Weighted Anderson clusters for the spin-½ Heisenberg branched chain

Each cell n ∈ ℤ has spins aₙ, bₙ and cₙ of length ½ (ħ = 1), and

H = Σₙ [aₙ·cₙ + cₙ·aₙ₊₁ + aₙ·bₙ].

Bound the ground-state energy per cell, e, by sharing each coupling among its copies in a finite cluster, equally and then optimally.

Gaps and percentage ranges come from the printed, rounded bounds, and the ranges are rounded outwards (lower ends down, upper ends up).

If the translates of K add up to H, then e is at least K's lowest level. All bounds are verified and rounded outwards. On the consecutive sites c₁, a₂, b₂, c₂ (written c₁…c₂), equal shares give

K = a₂·c₂ + c₁·a₂ + a₂·b₂.

For total spin 1, with c₁ + a₂ and c₁ + a₂ + b₂ of lengths (0, ½), (1, ½) or (1, 3/2), the matrix is [[−3/4, √3/3, √6/6], [√3/3, −1/12, −√2/6], [√6/6, −√2/6, 1/12]]. The sectors of K begin at −0.75 for total spin 0 (2 multiplets), −1.25 for 1 (3) and 0.75 for 2 (1). So e ≥ −1.25.

On a₁…c₂, equal shares give

K = (1/2) (a₁·c₁ + a₂·c₂ + a₁·b₁ + a₂·b₂) + c₁·a₂.

The sectors of K begin at −1.161 for total spin 0 (5 multiplets), −1.3221 for 1 (9), −0.729 for 2 (5) and 0.75 for 3 (1). So e ≥ −1.323.

The lowest multiplet has ⟨a₁·c₁⟩ = −0.25 and ⟨a₂·c₂⟩ = −0.31; ⟨a₁·b₁⟩ = −0.66 and ⟨a₂·b₂⟩ = −0.31. To first order, moving part of a positive coupling to a copy with a higher mean raises the level, though the joint optimum need not follow this for every copy. Optimizing and rounding gives

K = 0.1 a₁·c₁ + 0.9 a₂·c₂ + c₁·a₂ + 0.05 a₁·b₁ + 0.95 a₂·b₂.

The sectors of K begin at −1.220 for total spin 0, −1.2463 for 1, −1.156 for 2 and 0.75 for 3. So e ≥ −1.247.

Matrix-product states of bond dimension χ give e ≤ −1.189 (χ = 2), −1.1992 (χ = 4) and −1.1994 (χ = 8 to 48). For 13 of the 30 clusters tried, picked by their results, the table has the lower bound with equal shares, that level's total spin, and the bound with optimized shares. A gap is the distance to −1.1994 as a fraction of |e| ≈ 1.1994.

cluster | spins | states | equal shares | total spin | gap | optimized | gap | time
c₁…c₂ | 4 | 16 | −1.25 | 1 | 4.2% | −1.25 | 4.2% | 0.01 s
b₁…c₂ | 5 | 32 | −1.25 | degenerate | 4.2% | −1.25 | 4.2% | 0.01 s
a₁…c₂ | 6 | 64 | −1.323 | 1 | 10% | −1.247 | 4.0% | 0.01 s
c₁…c₃ | 7 | 128 | −1.228 | 3/2 | 2.4% | −1.220 | 1.7% | 0.01 s
c₁…a₄ | 8 | 256 | −1.298 | 1 | 8.2% | −1.220 | 1.7% | 0.06 s
a₁…c₃ | 9 | 512 | −1.269 | 3/2 | 5.8% | −1.219 | 1.6% | 0.07 s
a₁…a₄ | 10 | 1024 | −1.327 | 1 | 11% | −1.219 | 1.6% | 0.1 s
b₁…b₄ | 10 | 1024 | −1.269 | degenerate | 5.8% | −1.219 | 1.6% | 0.1 s
c₁…c₄ | 10 | 1024 | −1.218 | 2 | 1.6% | −1.211 | 0.97% | 0.2 s
c₁…a₅ | 11 | 2048 | −1.273 | 3/2 | 6.1% | −1.211 | 0.97% | 0.3 s
a₁…c₄ | 12 | 4096 | −1.248 | 2 | 4.1% | −1.210 | 0.88% | 0.5 s
c₁…c₅ | 13 | 8192 | −1.214 | 5/2 | 1.2% | −1.2064 | 0.58% | 1 s
c₁…a₆ | 14 | 16384 | −1.258 | 2 | 4.9% | −1.2063 | 0.58% | 4 s

So −1.2063 ≤ e ≤ −1.1994. The lower bound comes from the row c₁…a₆, by a separate certificate that is not printed. Optimized, c₁…c₄ already beats the −1.214 of 13 spins with equal shares. The cluster b₁…b₄, which cuts a₁·c₁, a₁·b₁ on the left and a₄·c₄ on the right, leaves an optimized gap of 0.0196, which is 1.7 times the 0.0116 of c₁…c₄, which cuts a₁·c₁ on the left and c₄·a₅ on the right. On c₁…a₅ optimizing gains 0.062. With the rest kept equal, reweighting aₙ·cₙ alone recovers 10% of the unrounded gain; cₙ·aₙ₊₁ alone, 94%; aₙ·bₙ alone, 7% (separate gains need not add up).

On c₁…a₆, the rounded shares below, listed from left to right, prove e ≥ −1.2066. This cluster's −1.2063 in the table above uses the shares before rounding. At the optimum, some state of the lowest level gives all copies of a term one mean. The means are uncertified.

term | copies' means at equal shares | new shares | common mean at the optimum | trial state
aₙ·cₙ | −0.39, −0.40, −0.40, −0.27 | 0.16, 0.38, 0.35, 0.11 | −0.368 | −0.360
cₙ·aₙ₊₁ | −0.37, −0.30, −0.29, −0.28, −0.67 | 0.11, 0.33, 0.38, 0.18, 0 | −0.366 | −0.360
aₙ·bₙ | −0.47, −0.50, −0.50, −0.58 | 0.14, 0.35, 0.37, 0.14 | −0.472 | −0.479

The classical energy is −0.75, so fluctuations deepen it by 59.9 to 60.9%. Linear spin-wave theory gives −1.1759, above [−1.2063, −1.1994].

With coupling J on aₙ·bₙ, the cluster a₁…c₂ has these rounded best shares. The upper bounds use χ ≤ 16.

J | equal-share bound | shares of aₙ·cₙ | aₙ·bₙ | e ≥ | e ≤
0.25 | −1.027 | 0.3, 0.7 | 0.05, 0.2 | −1.020 | −0.924
0.5 | −1.104 | 0.25, 0.75 | 0.05, 0.45 | −1.071 | −0.994
1.5 | −1.583 | 0, 1 | 0, 1.5 | −1.492 | −1.464
2 | −1.872 | 0, 1 | 0, 2 | −1.781 | −1.766